The fourth electron miniband of a GaAs/AlGaAs superlattice with seven layers in 29.7 nm

At zero in-plane momentum, an electron's envelope u(z) has H = −(d/dz) p (d/dz) + V, with p = (38.1/m) meV nm² for a relative mass m. These model layers repeat without end:

layer | material | d (nm) | V (meV) | m
1 | Al0.3Ga0.7As | 2.5 | 250 | 0.092
2 | GaAs | 7 | 0 | 0.067
3 | Al0.3Ga0.7As | 3 | 250 | 0.092
4 | GaAs | 7 | 0 | 0.067
5 | Al0.1Ga0.9As | 1 | 85 | 0.075
6 | Al0.3Ga0.7As | 1.2 | 250 | 0.092
7 | GaAs | 8 | 0 | 0.067

Enclose miniband 4 for all Bloch vectors, in meV.

All bounds are rounded outwards (lower ones down, upper ones up). Widths, gaps and percentages come from the printed bounds.

A free (Neumann) cut lets u jump, so it can only lower the levels. A hard (Dirichlet) one forces u = 0, and can only raise them. Neither leaves any dependence on the Bloch vector. Cutting all seven interfaces leaves boxes with levels V + p(jπ/d)², from j = 0 if free and j = 1 if hard. Here p ≈ 414.13, 568.657, 414.13, 568.657, 508.00, 414.13, 568.657 and pπ²/d² ≈ 653.97, 114.54, 454.14, 114.54, 5013.8, 2838.4, 87.694. Rounded outwards, the free levels start 0, 0, 0, 85, 87 and the hard ones 88, 115, 115, 351, 459.

Cutting through the middles of layers 1, 3 and 6 leaves three wells.

between layers | lowest free levels ≥ | lowest hard levels ≤
1 and 3 | 42.2, 166.1 | 59.0, 238.6
3 and 6 | 36.6, 146.7 | 55.2, 222.1, 501.2
6 and 1 | 29.0, 130.7, 317.1 | 55.3, 222.7

Sorted, these put miniband 4 in [130.7, 222.1] and miniband 5 above 146.7, which doesn't separate them.

Each level is certified by a count. A layer's solution with end values u and w gives ⟨H − E⟩ = a(u² + w²) − 2buw, where q = √(|E − V|/p), a = pq cot qd and b = pq/sin qd (hyperbolic if E < V). Adding these forms gives an exact Schur complement, a cyclic matrix in which neighbouring interfaces couple by −b (the last by +b if u is antiperiodic). So the levels below E number Σ ⌊qd/π⌋, over layers with E > V, plus that matrix's negative pivots (Wittrick–Williams).

By Floquet theory the bottom of miniband 4 is the fourth antiperiodic level. At E = 143.7, with p and q unrounded in the later columns:

layer | E − V | q | qd | a | b
1 | −106.3 | 0.5066 | 1.267 | 246.01 | 128.45
2 | 143.7 | 0.5027 | 3.519 | 721.43 | −776.00
3 | −106.3 | 0.5066 | 1.520 | 230.90 | 96.40
4 | 143.7 | 0.5027 | 3.519 | 721.43 | −776.00
5 | 58.7 | 0.3399 | 0.340 | 488.28 | 517.92
6 | −106.3 | 0.5066 | 0.608 | 386.62 | 324.73
7 | 143.7 | 0.5027 | 4.022 | 236.33 | −370.90

From the interface before layer 1, the diagonal is 482.34, 967.44, 952.33, 952.33, 1209.71, 874.90, 622.95 and the corner entry −370.90. These rounded entries have pivots 482, 933, 307, 922, 557, 393, 1.0, of the same signs as the exact ones, so the count is 3 + 0 = 3 and the bottom is above 143.7.

The top of miniband 4 is the fourth periodic level. At E = 150.5:

layer | E − V | q | qd | a | b
1 | −99.5 | 0.4902 | 1.225 | 241.300 | 130.460
2 | 150.5 | 0.5144 | 3.601 | 591.123 | −659.553
3 | −99.5 | 0.4902 | 1.470 | 225.629 | 98.502
4 | 150.5 | 0.5144 | 3.601 | 591.123 | −659.553
5 | 65.5 | 0.3591 | 0.359 | 485.977 | 519.083
6 | −99.5 | 0.4902 | 0.588 | 384.020 | 325.984
7 | 150.5 | 0.5144 | 4.116 | 198.765 | −353.681

From the interface before layer 1, the diagonal is 440.065, 832.423, 816.752, 816.752, 1077.100, 869.997, 582.785 and the corner entry 353.681. These rounded entries have pivots 440, 794, 269, 781, 520, 352, −0.55, of the same signs as the exact ones, so the count is 3 + 1 = 4 and the top is below 150.5.

Bisecting on the same count gives the levels for each choice of cut:

cut at | bottom ≥ | top ≤ | excess over the last row's width | time
every interface | 85 | 351 | 3888% | –
every barrier | 130.7 | 222.1 | 1270% | 0.97 s
middle of layer 1 only | 140.4 | 156.4 | 140% | 0.1 s on average
middle of layer 2 only | 56 | 177 | 1714% | –
middle of layer 3 only | 142.90 | 151.69 | 32% | –
middle of layer 4 only | 56 | 175 | 1684% | –
middle of layer 5 only | 143.4 | 166.8 | 251% | –
middle of layer 6 only | 140.1 | 176.2 | 441% | –
middle of layer 7 only | 56.8 | 156.6 | 1396% | –
no cut | 143.78 | 150.45 | – | 0.1 s

The free cut in layer 6 loses about 3.7 at the bottom. Adding γu² just after it and subtracting γu² just before it changes nothing in the uncut crystal, but makes the bound 142.58 at γ = 23, 143.78 at γ = 46 and 138.23 at γ = 92 meV nm. These γ are chosen from the uncut crystal's edge state, as about half, once and twice its p(du/dz)/u ≈ 45.9 there.

With no cut, the bottom is also at most 143.79 and the top at least 150.44, so the width lies in [6.65, 6.67]. Miniband 3 ends in [56.59, 56.60], so the gap below lies in [87.18, 87.20]. Miniband 5 starts in [177.10, 177.11], so the gap above lies in [26.65, 26.67].